Levels of a harmonic trap with a Gaussian plug, bounded by its classical partition function

In the continuum in three dimensions, H = −½∇² + V(r) (ħ = 1, unit mass), with V(r) = r²/2 + e^(−0.5r²). Bound the lowest level E for ℓ = 0, 1, 2, 5, 8, 9 and 10, from integrals of the Boltzmann factor e^(−tV). Errors, in brackets, are relative to the kinetic energy.

Bounds are rounded outwards (lower ones down, upper ones up). Errors come from the printed numbers, unless stated otherwise.

Dividing out r^ℓ makes each of these levels a ground state in D = 3 + 2ℓ dimensions. There the classical partition function is Z = cJ/(0.5t)^(D/2), with J = ∫r^(D−1) e^(−tV) dr and c = 2^(1−D)/Γ(D/2). Golden–Thompson gives e^(−tE) ≤ Z for every t (Symanzik's bound). One can instead bound the kinetic energy by the density's entropy (log-Sobolev), and then use Gibbs' variational principle. That raises the bound to E ≥ (D ln(e/2) − ln Z)/t, which is exact for an oscillator. For comparison, Hardy's inequality gives E ≥ min[V + 0.125(D − 2)²/r²]. From above, ψ = e^(−tV/2) has the energy ⟨V⟩ + 0.125t²⟨V′²⟩, where V′ = r − r e^(−0.5r²). Integrals are enclosed in interval arithmetic, and errors are measured from the middle of a validated node count's interval.

For ℓ = 0, D = 3, c = 1/(2√π) and 2.01624 < E < 2.01625, with a kinetic energy near 0.624.
- Hardy's inequality gives the minimum of V + 0.125/r², at r ≈ 0.92, so E ≥ 1.225 (127%).
- Symanzik, at t = 3.5: J ≈ 0.02230 and ln Z ≈ −5.908, so E ≥ 1.688 (53%).
- Log-Sobolev, at t = 2.4: J ≈ 0.0944928, so tE is at least about 0.92056 + 3.89823, and E ≥ 2.0078 (1.4%). Numerically, Gibbs' step causes 75% of the unrounded error.
- The trial state, at t = 2.3: ⟨V⟩ ≈ 1.4065 and ⟨V′²⟩ ≈ 0.964452, so E ≤ 2.045 (4.6%).

The log-Sobolev bound in the other sectors:
ℓ | c | t | J | ln Z | lower
1 | 1/(12√π) | 2.25 | 0.224551 | −4.84538 | 2.8353 (0.66%)
2 | 1/(120√π) | 2.16 | 0.766164 | −5.89558 | 3.7238 (0.34%)
5 | 1/(665280√π) | 2.05 | 106.251 | −9.47503 | 6.5678 (0.051%)
8 | 1/(17643225600√π) | 2.01 | 54569.37 | −13.306136 | 9.52056 (0.0074%)
9 | 1/(670442572800√π) | 2.01 | 522879.1 | −14.688832 | 10.51380 (0.0037%)
10 | 1/(28158588057600√π) | 2.006 | 5642006 | −16.029937 | 11.50924 (0.0020%)

The other two lower bounds, the trial state's upper bound, and the true level with its uncertified kinetic energy:
ℓ | Hardy | Symanzik | trial state | E between | ⟨T⟩
1 | 1.92 (83%) | 2.26 (52%) | 2.867 (2.2%) | 2.84262 and 2.84263 | 1.11
2 | 2.76 (60%) | 2.88 (52%) | 3.748 (1.2%) | 3.72924 and 3.72925 | 1.62
5 | 5.56 (32%) | 4.90 (52%) | 6.5752 (0.18%) | 6.56941 and 6.56942 | 3.18
8 | 8.51 (21%) | 7.03 (53%) | 9.5223 (0.029%) | 9.520911 and 9.520912 | 4.72
9 | 9.50 (19%) | 7.76 (53%) | 10.51480 (0.015%) | 10.513991 and 10.513992 | 5.23
10 | 10.50 (18%) | 8.48 (53%) | 11.50982 (0.0081%) | 11.509354 and 11.509355 | 5.73

Hardy beats Symanzik for ℓ = 5, 8, 9 and 10, but never beats log-Sobolev here.